Delsarte–Yudin and Cohn–Woo three-point bounds for 57 particles on the sphere S⁶ with the Gaussian core exp(−1.5r²)

N = 57 classical particles lie on the unit sphere in ℝ⁷, and r is the chord between two. The energy E sums exp(−1.5r²) over all 1596 pairs, and E₀ is its minimum.

Bounds are rounded outwards (lower ones down, upper ones up). The percentages that pairs and triples leave or close come from the printed bounds, and shares of the slack are rounded so that they add up.

With t = x·y = 1 − r²/2, a pair has f(t) = exp(3t − 3). The zonal polynomials of S⁶ are P₁ = t, P₂ = (7t² − 1)/6, P₃ = (3t³ − t)/2, P₄ = (33t⁴ − 18t² + 1)/16, P₅ = (143t⁵ − 110t³ + 15t)/48, P₆ = (143t⁶ − 143t⁴ + 33t² − 1)/32, … By the addition theorem, each structure factor S_k = 1 + (2/57) Σ_pairs P_k(t) is a sum of squares. For h = Σ c_k P_k,
E = 1624.5 c₀ − 28.5 h(1) + Σ_pairs (f − h) + 28.5 Σ_(k≥1) c_k S_k,
so E₀ ≥ 1624.5 c₀ − 28.5 h(1) if h ≤ f and c₁, c₂, … ≥ 0.

Where should h touch f? The uniform moments are ⟨t^j⟩ = 0, 1/7, 0, 1/21, 0, 5/231, … If S₁ to S_m vanished, a particle's 56 partners would have Σ t^j = 57⟨t^j⟩ − 1 = −1, 50/7, −1, 12/7, −1, 18/77, … up to j = m. Rule m, the Gauss or Radau quadrature for these sums, puts w partners at each root t of a polynomial. As f's derivatives are nonnegative, its Hermite interpolant there is an h ≤ f. Each has c_k ≥ 0, and proves E₀ ≥ 28.5 Σ w f. The last column is the rule's own 1 + Σ w P_(m+1)(t), which no real configuration can make negative. All entries are calculated from the unrounded t and w.
m | polynomial | t (w) | f(t) | lower bound | S_(m+1)
1 | 56t + 1 | −0.018 (56) | 0.04719 | 75.3 | −8.3
2 | (t + 1)(385t − 43) | −1 (6.53), 0.112 (49.47) | 0.002479, 0.06960 | 98.6 | −8.2
3 | 343t² + 42t − 43 | −0.421 (24.62), 0.298 (31.38) | 0.01410, 0.1218 | 118.78 | −1.4
4 | (t + 1)(387t² − 2t − 43) | −1 (1.04), −0.331 (27.64), 0.336 (27.32) | 0.002479, 0.01846, 0.1364 | 120.821 | −0.084
5 | 66t³ + 63t² − 8t − 7 | −0.966 (1.21), −0.325 (27.64), 0.337 (27.16) | 0.002742, 0.01876, 0.1369 | 120.8581 | 3.7
At m = 6, the rule has a root outside (−1, 1). Rule 5 has S₇ = 0.36, S₈ = 0.55, S₉ = 0.41, S₁₀ = 1.8, S₁₁ = 0.64, and nothing negative up to k = 20, so by duality those degrees add nothing.

For an explicit h of degree 5, round the nodes to −0.95, −0.95, −0.35, −0.35, 0.35, 0.35 (doubled where h is tangent). Calculated unrounded and shown to 7 decimals, f's divided differences are
order 0: 0.0028799, 0.0028799, 0.0174224, 0.0174224, 0.1422741, 0.1422741
order 1: 0.0086397, 0.0242375, 0.0522671, 0.1783596, 0.4268222
order 2: 0.0259963, 0.0467161, 0.1801321, 0.3549466
order 3: 0.0345331, 0.1026277, 0.2497351
order 4: 0.0523805, 0.1131596
order 5: 0.0467532
h = 0.0028799 + 0.0086397(t + 0.95) + 0.0259963(t + 0.95)² + 0.0345331(t + 0.95)²(t + 0.35) + 0.0523805(t + 0.95)²(t + 0.35)² + 0.0467532(t + 0.95)²(t + 0.35)²(t − 0.35)
= 0.0494393 + 0.1484686t + 0.2289335t² + 0.2382806t³ + 0.1575751t⁴ + 0.0467532t⁵
= 0.0896476 + 0.2349793 P₁ + 0.2699001 P₂ + 0.1828297 P₃ + 0.0764 P₄ + 0.0156934 P₅.
Here f − h = (t + 0.95)²(t + 0.35)²(t − 0.35)² f⁽⁶⁾(ξ)/720 ≥ 0, h(1) = 0.86945 and E₀ ≥ 120.853.

Could real particles follow rule 5? Call its shells A, B, C. The polynomials ℓ_a = Σ ℓ_ak P_k that are 1 on shell a and 0 on the others are 0.0396 − 0.0142 P₁ + 1.0257 P₂, 0.431 − 1.4811 P₁ − 2.0179 P₂, 0.5294 + 1.4953 P₁ + 0.9922 P₂. Sums of their products would be uniform averages, so a pair in shell c, at t, would carry 57 Σ ℓ_ak ℓ_bk P_k(t)/n_k − ℓ_a(1)δ_bc − ℓ_b(1)δ_ac triangles with the other sides a and b, where n_k = 1, 7, 27 counts harmonics. The table uses the unrounded t and ℓ, and takes each triangle on one of its sides.
ab on c | Gram determinant | count
AA on A | −3.607 | 0.036
AB on A | −1.582 | −0.157
AC on A | −0.352 | 0.329
BB on A | −0.35 | 1.259
BC on A | 0.059 | 26.533
CC on A | −0.381 | 0.296
BB on B | 0.613 | 10.541
BC on B | 0.746 | 16.039
CC on B | 0.593 | 9.959
CC on C | 0.735 | 16.01
The count is negative for AB on A. The count is positive, although a negative determinant forbids the triangle, for AA on A, AC on A, BB on A and CC on A.

For three distinct particles x, y, z let u = x·y, v = x·z, p = y·z − uv and q = (1 − u²)(1 − v²). The zonal polynomials of the azimuths about x become Q₀ = 1, Q₁ = p, Q₂ = (6p² − q)/5, Q₃ = (8p³ − 3pq)/5, Q₄ = (80p⁴ − 48p²q + 3q²)/35, Q₅ = (24p⁵ − 20p³q + 3pq²)/7, … Averaged over triples, M_k[i, j] = 55⟨u^i v^j Q_k⟩ + ⟨u^(i+j) (1 − u²)^k⟩ is positive semidefinite, by the same addition theorem, and the Gram determinant requires q ≥ p². A semidefinite program adds this up to total degree D, and interval arithmetic verifies its bound.
D | moments | nearest shells t (w) with w > 0.06, uncertified | lower bound | seconds
10 | 66 | −1 (0.9), −0.91 (0.1), −0.35 (22.7), −0.21 (5.3), 0.34 (26.9) | 120.8704 | 0.4
12 | 101 | −1 (1), −0.39 (4), −0.32 (23.7), 0.33 (27.3) | 120.8782 | 0.8
14 | 146 | −1 (1), −0.33 (27.2), −0.02 (0.7), 0.34 (27.1) | 120.8814 | 2.3
16 | 203 | −1 (1), −0.34 (25.1), −0.21 (2.6), 0.3 (9.8), 0.35 (17.6) | 120.8825 | 7.2
At D = 12, 14 and 16 the partners aren't all resolved into sharp shells. Each t is a group's mean, and the rms spread about the means is 0.03, 0.03 and 0.02.

The best of 1000 numerical descents has, numerically, 5 kinds of site (21 + 21 + 7 + 7 + 1), with t from −1 to 0.542. Its verified energy gives 120.8825 ≤ E₀ ≤ 120.9505. Random positions average 145.21, so the correlation energy (the amount that the upper bound saves) is 24.26. Pairs alone leave 0.38% of the correlation energy. Triples close 13.3% of that at D = 10, 21.8% at D = 12, 25.2% at D = 14 and 26.4% at D = 16, leaving 0.28%.

At D = 12 the gain over pairs (uncertified) falls to 94% without q ≥ p², 90% without M₀, 50% without M₁, 45% without M₂ and 66% without M₃. It stays above 95% without any one of M₄ and M₅. These tests don't cover the other constraints. At D = 16, S₁ to S₇ are 0, 0, 0, 0.00041, 0.0019, 3.8, 0.018 in the relaxed optimum (where 0 means under 10⁻⁴) and 4.2×10⁻⁶, 0.00016, 0.0048, 0.0079, 0.031, 3.7, 0.063 in the trial. On the trial, the certificate's slack comes from M₂ (32%), penalized triangles (21%), M₄ (18%), M₃ (17%), M₀ (8%) and smaller terms (4%).